Stretching zero-point energy of SiS₂

Consider the 2 bonds of SiS₂, leaving out all other motion: 1 and 2 are S–Si (1.926 Å, a = 1.61 Å⁻¹). With Δrᵢ a bond's extension and aᵢ its Morse parameter, let xᵢ = aᵢΔrᵢ ∈ ℝ, pᵢ = −i∂/∂xᵢ and yᵢ = 1 − exp(−xᵢ). Wilson's kinetic matrix and B3LYP/def2-TZVPP force constants, rounded and without couplings under 0.4%, give symmetric matrices g and f. In cm⁻¹, H = p·gp + y·fy, with

p·gp = 2.93(p₁² + p₂²) − 3.1p₁p₂,
y·fy = 47600(y₁² + y₂²) + 1300y₁y₂.

Bound its lowest eigenvalue E. All claims are about this model, not about experiment.

Bounds, including any figure marked "at least" or "at most", are rounded outwards (lower ones down, upper ones up); within lower bounds, ε and d·η/2 are rounded up, and the bonds' energies down. The percentages below come from the printed numbers.

Uncoupled, each bond would be a Morse oscillator with energy √(gᵢᵢfᵢᵢ) − gᵢᵢ/4, in all 2·372.722 = 745.444. Since |2gᵢⱼpᵢpⱼ| ≤ ε(gᵢᵢpᵢ² + gⱼⱼpⱼ²) for ε = |gᵢⱼ|/√(gᵢᵢgⱼⱼ), and likewise for f, paying for the cross terms leaves the shares (0.47, 0.47) of the gᵢᵢ and (0.986, 0.986) of the fᵢᵢ. So E ≥ 2·253.88 = 507.76, and with one quantum in bond 1 the next level is at least 1013.46.

Completing a square with any vector field F(x) gives p·gp ≥ div F − F·g⁻¹F. Take F = N(y − η) for a matrix N with diagonal d, so that div F = Σdᵢ(1 − yᵢ), and put η = f⁻¹d/2. What remains is a quadratic form, and

E ≥ tr N − d·η/2 whenever f − Nᵀg⁻¹N ⪰ 0.

For N = diag(258, 258) that matrix has the pivots 16100, 30.4, and E ≥ 516 − 0.69. The choice N = √(gf) makes the matrix vanish. Its trace is half the sum of the harmonic frequencies 516.1, 917.2, which before their rounding is at least 716.664. It has d = (358.33, 358.33) and η = (0.00371, 0.00371), whose unrounded values give d·η/2 ≤ 1.331. A rounded version that passes the test exactly is N = [358.33, −100.29; −100.29, 358.33], which gives 715.329.

From above, take the product of exp(−bᵢ(1 − mᵢ)xᵢ + bᵢyᵢ), with b = (127.5, 127.5) and means ⟨y⟩ = m = (0.00387, 0.00387). Its energy is 372.13 (kinetic) + 371.89 (variances) + 1.45 (m·fm). Ritz's method multiplies it by polynomials in y. Each distance below is to the best opposite bound, 715.3743 or 715.3804, relative to the anharmonic correction 1.331.

method | bound | distance | time
N diagonal | ≥ 515.31 | 15000% | 20 ms
N full (4 entries) | ≥ 715.333 | 3.6% | <1 ms
degree 0 (1 function) | ≤ 745.5 | 2260% | 10 ms
degree 2 (6 functions) | ≤ 716.9 | 115% | 10 ms
degree 4 (15 functions) | ≤ 715.465 | 6.8% | 10 ms
degree 6 (28 functions) | ≤ 715.386 | 0.88% | 10 ms
degree 8 (45 functions) | ≤ 715.3804 | 0.46% | 10 ms

Temple's inequality, with the variance 1.788 at degree 8 and the next level's bound 1013.46, gives E ≥ 715.3743. That beats the full N. So 715.3743 ≤ E ≤ 715.3804 for SiS₂, and the uncoupled value is too high by at least 30.

Relative to the diagonal, bonds 1 and 2 are coupled by −0.529 in g and 0.014 in f, and their y's have correlation −0.292 in the Ritz state. Ignoring it costs at most 210 from below (N diagonal) and at most 31 from above (a product).

Gaps and ratios use the printed bounds unless stated. Intermediate decimals and uncertified values are each rounded from full precision. The final lower bound is from Temple's inequality. The rounded N that is printed proves less.